Is there a bond in the 9kφu state of He₂³⁺?

An electron in ℝ³ has H = −½Δ − 2/r_A − 2/r_B in atomic units, with A and B fixed R apart. In ξ = (r_A+r_B)/R and η = (r_B−r_A)/R, the level that becomes 9k in the united atom, 9kφu, has axial angular momentum m = 3, one node in ξ and 4 nodes in η. With its energy E(R), does W = E + 4/R have a well, or dip under its limit at infinite R?

Bounds are rounded outwards (lower ones down, upper ones up), with distances after "good to" rounded up. The percentage and the limit on t come from the printed numbers, and are rounded down.

At large R, 9kφu becomes the symmetric pair of n = 7 parabolic states with n₁ = 1, n₂ = 2, at −2/49. There W ≈ −2/49 + 2/R − 21/(2R²) + 1029/(2R³) (uncertified), which repels at long range through the charges 2 and 1 of the fragments.

With E = −2p²/R², 2r_Ar_B(H−E) is the sum of X = −∂(ξ²−1)∂ + 9/(ξ²−1) + p²(ξ²−1) − 4Rξ on ξ > 1 and Y = −∂(1−η²)∂ + 9/(1−η²) + p²(1−η²) on |η| < 1. X's second eigenvalue α and Y's fifth β grow with p and cancel at the level, so 9kφu lies above a trial energy exactly when α + β > 0 there. On Laguerre and Legendre series, X and Y are diagonal plus a sum of squares. Dropping the squares beyond a cut gives exact floors under α and β, and zeroing the coefficients beyond it gives ceilings. At R = 63, cuts at N Laguerre and L Legendre terms of the right parity give:
N | L | W ≥ | W ≤ | above −2/49?
3 | 4 | −0.0325 | −0.0104 | yes
4 | 5 | −0.0163 | −0.0120 | yes
4 | 6 | −0.0132 | −0.0123 | yes
5 | 7 | −0.0125 | −0.0124 | yes

By the virial theorem the product RE falls as R grows, with slope −⟨−½Δ⟩. So a floor under E at R keeps W ≥ −2/49 inwards as far as (RE + 4)/(−2/49). From R = 300:
E(300) ≥ −0.0476, so RW ≥ 300×(−0.0476) + 4 = −10.28, good to 252.
E(252) ≥ −0.0489, so RW ≥ 252×(−0.0489) + 4 = −8.3228, good to 204.
E(204) ≥ −0.0509, so RW ≥ 204×(−0.0509) + 4 = −6.3836, good to 157.
E(157) ≥ −0.0539, so RW ≥ 157×(−0.0539) + 4 = −4.4623, good to 110.
E(110) ≥ −0.0597, so RW ≥ 110×(−0.0597) + 4 = −2.567, good to 63.
E(63) ≥ −0.076, so RW ≥ 63×(−0.076) + 4 = −0.788, good to 20.
E(20) ≥ −0.104, so RW ≥ 20×(−0.104) + 4 = 1.92, which isn't negative.
These 7 steps (50 ms) prove W ≥ −2/49 for all R ≤ 300. They exclude neither a well above −2/49 nor one beyond 300. The 2/R alone would allow steps of 2/(2/49) ≈ 49; the first is 48, and the shortest but the last 43.

At R = 63, E ≤ −0.07593 lies at least 0.0351 under −2/49, which is at least 55.2% of the repulsion 4/63. Multiplying both charges by t and dividing R by t multiplies E by t² and the repulsion by t³, so 9kφu would dip under its limit for t < 0.552.